Li²⁺ in a spherical cavity with a screening cloud and a Robin wall: local-energy bounds

In atomic units, H = −½∇² − 3/r + 12 − 64r² acts in the 3D continuum region r < 0.25, with ∂ψ/∂r = 0.25ψ at r = 0.25. The terms after the first two are the potential of a uniform cloud of charge −2 that fills the ball. Bound E, the lowest level with ℓ = 0, from both sides. Levels are counted within that sector.

Bounds are rounded outwards (lower ones down, upper ones up). Gaps come from the printed numbers.

Put r = 0.25x and write the radial function as f(x). On 0 < x < 1,
  Hf = [−8x f″ − 16f′ − (12 − 12x + 4x³)f]/x.
The boundary condition is f′(1) = (1/16)f(1). If f > 0 inside, E lies between the extremes of the local energy e = Hf/f (Barta). For e to stay finite, f needs f′(0) = −(3/4)f(0) (the cusp).

For f = a₀ + a₁x + a₂x² that means 3a₀ + 4a₁ = 0 and a₀ − 15a₁ − 31a₂ = 0, so f = 124 − 93x + 49x². Then e = (252 − 1704x + 92x² + 372x³ − 196x⁴)/(124 − 93x + 49x²), which is least at x = 1 and greatest at x = 0, so −14.8 ≤ E ≤ 63/31.

Degree 3 allows:
  f = 44 − 33x + 28x² − 7x³,
  f′ = −33 + 56x − 21x²,
  f″ = 56 − 42x,
  x·Hf = −420x − 60x² + 244x³ + 48x⁴ − 112x⁵ + 28x⁶,
  e = (−420 − 60x + 244x² + 48x³ − 112x⁴ + 28x⁵)/(44 − 33x + 28x² − 7x³).
Expand both polynomials in x^j(1 − x)^(5 − j):
j | numerator | denominator | ratio
0 | −420 | 44 | −9.55
1 | −2160 | 187 | −11.55
2 | −4196 | 336 | −12.49
3 | −3780 | 319 | −11.85
4 | −1624 | 158 | −10.28
5 | −272 | 32 | −8.50
The denominators are positive, so f has no other zero and e is a weighted mean of the ratios. Rows 2 and 5 prove −12.49 ≤ E ≤ −8.50. Subdivision sharpens that to −11.63 ≤ E ≤ −8.50, with e least near x = 0.43.

Degree 6 does better:
  f = 9140 − 6855x + 5947x² − 2332x³ + 778x⁴ − 153x⁵ + 3x⁶,
  f′ = −6855 + 11894x − 6996x² + 3112x³ − 765x⁴ + 18x⁵,
  f″ = 11894 − 13992x + 9336x² − 3060x³ + 90x⁴,
  x·Hf = −93516x + 70248x² − 61692x³ + 26820x⁴ − 13624x⁵ + 7456x⁶ − 3076x⁷ + 612x⁸ − 12x⁹,
  e = (−93516 + 70248x − 61692x² + 26820x³ − 13624x⁴ + 7456x⁵ − 3076x⁶ + 612x⁷ − 12x⁸)/(9140 − 6855x + 5947x² − 2332x³ + 778x⁴ − 153x⁵ + 3x⁶).
Expand both polynomials in x^j(1 − x)^(8 − j):
j | numerator | denominator | ratio
0 | −93516 | 9140 | −10.23151
1 | −677880 | 66265 | −10.22983
2 | −2188404 | 213882 | −10.23183
3 | −4105020 | 401235 | −10.23096
4 | −4892344 | 478198 | −10.23079
5 | −3790896 | 370494 | −10.23200
6 | −1862872 | 182062 | −10.23207
7 | −530112 | 51816 | −10.23066
8 | −66784 | 6528 | −10.23039
Rows 6 and 1, rounded outwards, prove −10.23208 ≤ E ≤ −10.22983. Subdivision sharpens that to −10.23151 ≤ E ≤ −10.23039, with e least at x = 0.

The next level in the sector is Δ ≈ 146 higher. Polynomials fitted to flatten e about a numerical solution's energy, checked exactly, give:
degree | lower | upper | gap/Δ | seconds
4 | −10.42 | −10.07 | 0.0024 | 0.006
6 | −10.23117 | −10.23096 | 1.4e-6 | 0.01
8 | −10.231075 | −10.231054 | 1.4e-7 | 0.05

At E ≈ −10.23 the eigenfunction's series begins 1 − 0.75x + 0.651x² − 0.255x³ + 0.0845x⁴ − 0.0153x⁵, and f/9140 begins 1 − 0.75x + 0.651x² − 0.255x³ + 0.0851x⁴ − 0.0167x⁵. The printed f of degree 6 has ⟨r⟩ ≈ 0.1835, against 0.1835 for the eigenfunction (both uncertified). Its bounds are 7.7e-6 Δ apart, while its mean energy agrees with E to 1e-8 Δ.

Local-energy bounds on the lowest level at four values of ℓ:
ℓ | lower | upper
0 | −10.24 | −10.23
1 | 26.34 | 26.35
2 | 81.45 | 81.46
3 | 155.21 | 155.22
So E lies below every level of ℓ = 1, 2 and 3.